Building a superpotential for a spiked oscillator, one function at a time

In the continuum in three dimensions, H = −∇² + V(r) (ħ = 1, mass ½), with V(r) = r² + 10/r⁶. Bound the lowest level E with ℓ = 0 and with ℓ = 1 by factorizing H. Errors are relative to the kinetic energy.

Bounds are rounded outwards (lower ones down, upper ones up). Errors come from the printed numbers, unless stated otherwise.

For ℓ = 0 and any φ(r), let A = d/dr − 1/r + φ. On reduced radial functions H = A†A + L, where L = V + φ′ + 2φ/r − φ², so E ≥ inf L (Barta), as A†A ≥ 0. If the solution of Au = 0 has a finite norm and energy, it gives the upper bound ⟨L⟩. Maximizing inf L is a convex problem. Of 35 candidate terms, each step adds the one that does best and can be rounded and proved in interval arithmetic, with near ties going to the shorter formula. A few of the others, picked by rank, are compared with it, using unrounded and uncertified optima. The tables give each step's bounds, L at a few radii, and the time to round and prove the lower bound. Errors are measured from the middle of the node count's interval.

1. Alone, r leaves an error of 135%. Using r/√(25 + r²) instead would make it about the same, and using r/(25 + r²) instead would make it about the same. With φ = 0.6r, L = 10/r⁶ + 1.8 + 0.64r² ≥ 4.03, tightest at r ≈ 1.6.
2. Adding 1/r² removes 94% of the error. That gain would be 93% as large with e^(−2r), 54% with 1/(0.5 + r) and 13% with √r. With φ = 0.93r − 3.38/r², L = 10/r⁶ − 11.4244/r⁴ + 6.2868/r + 2.79 + 0.1351r² ≥ 5.89, tightest at r ≈ 1.4 and 2.4. Here u = r exp(−3.38/r − 0.465r²).
3. Adding r e^(−2r) removes 74% of the error. That gain would be 68% as large with r e^(−4r²), 31% with 1/(0.5 + r) and 18% with √r. With φ = 0.97r − 4.8/r² + 6.67r e^(−2r), L = 10/r⁶ − 23.04/r⁴ + 9.312/r + 2.91 + 0.0591r² + 64.032e^(−2r)/r + 20.01e^(−2r) − 13.34r e^(−2r) − 12.9398r²e^(−2r) − 44.4889r²e^(−4r) ≥ 5.974, tightest at r ≈ 2.1.
4. Adding r e^(−4r²) removes 76% of the error. That gain would be 16% as large with e^(−2r). With φ = 0.964r − 4.63/r² + 5.567r e^(−2r) − 8.8r e^(−4r²), φ′ = 0.964 + 9.26/r³ + 5.567(1 − 2r)e^(−2r) + 8.8(8r² − 1)e^(−4r²) and L ≥ 5.9961, tightest at r ≈ 1.4 and 2.1.

A validated node count gives 6.003209 < E < 6.003210, with a kinetic energy near 1.46.
step | lower | error | upper | error | L(1) | L(1.4) | L(1.9) | L(2.4) | L(3) | time
1 | 4.03 | 135% | ∞ | – | 12.44 | 4.38 | 4.32 | 5.54 | 7.57 | 7 ms
2 | 5.89 | 7.8% | 6.042 | 2.7% | 7.79 | 5.90 | 5.92 | 5.90 | 5.97 | 30 ms
3 | 5.974 | 2.0% | 6.0063 | 0.21% | 6.244 | 6.006 | 5.978 | 5.978 | 5.987 | 40 ms
4 | 5.9961 | 0.49% | 6.00369 | 0.033% | 6.0033 | 5.9963 | 5.9978 | 5.9983 | 6.0130 | 70 ms

Refitting without one term multiplies the final unrounded error by 370 (r), 34 (1/r²), 7.7 (r e^(−2r)) and 4.1 (r e^(−4r²)). At step 4 the dual optimum (uncertified), the lowest-energy distribution that these terms can't rule out, puts probabilities 0.0310, 0.2825 and 0.6865 at r ≈ 0.9788, 1.404 and 2.147. Its ⟨r⟩ ≈ 1.90 and ⟨V⟩ ≈ 4.54 compare with the true 1.89 and 4.54.

For ℓ = 1, L = V + φ′ + 4φ/r − φ².

1. Alone, r leaves an error of 59%. Using r/√(25 + r²) instead would make it 1.1 times as large, and using r/(25 + r²) instead would make it 1.1 times as large. With φ = 0.8r, L = 10/r⁶ + 4 + 0.36r² ≥ 5.45, tightest at r ≈ 1.7.
2. Adding e^(−2r) removes 87% of the error. That gain would be 98% as large with 1/r². With φ = 0.84r − 17.5e^(−2r), L = 10/r⁶ + 4.2 + 0.2944r² − 70e^(−2r)/r + 35e^(−2r) + 29.4r e^(−2r) − 306.25e^(−4r) ≥ 6.49, tightest at r ≈ 1.3 and 2.1.
3. Adding r e^(−r²) removes 74% of the error. That gain would be 43% as large with 1/r³. With φ = 0.89r − 29.5e^(−2r) + 3.04r e^(−r²), L = 10/r⁶ + 4.45 + 0.2079r² − 118e^(−2r)/r + 59e^(−2r) + 52.51r e^(−2r) − 870.25e^(−4r) + 15.2e^(−r²) − 11.4912r²e^(−r²) + 179.36r e^(−r(2 + r)) − 9.2416r²e^(−2r²) ≥ 6.607, tightest at r ≈ 1.8 and 2.4.

A validated node count gives 6.6477 < E < 6.6478, with a kinetic energy near 2.02.
step | lower | error | upper | error | L(1) | L(1.5) | L(1.9) | L(2.4) | L(3) | time
1 | 5.45 | 59% | ∞ | – | 14.36 | 5.69 | 5.51 | 6.13 | 7.25 | 5 ms
2 | 6.49 | 7.8% | ∞ | – | 8.13 | 6.60 | 6.53 | 6.56 | 7.11 | 20 ms
3 | 6.607 | 2.0% | ∞ | – | 6.884 | 6.639 | 6.611 | 6.609 | 6.758 | 50 ms

At step 3 the dual optimum (uncertified), the lowest-energy distribution that these terms can't rule out, puts probabilities 0.08, 0.57 and 0.35 at r ≈ 1.10, 1.74 and 2.46. Its ⟨r⟩ ≈ 1.94 and ⟨V⟩ ≈ 4.61 compare with the true 1.94 and 4.63.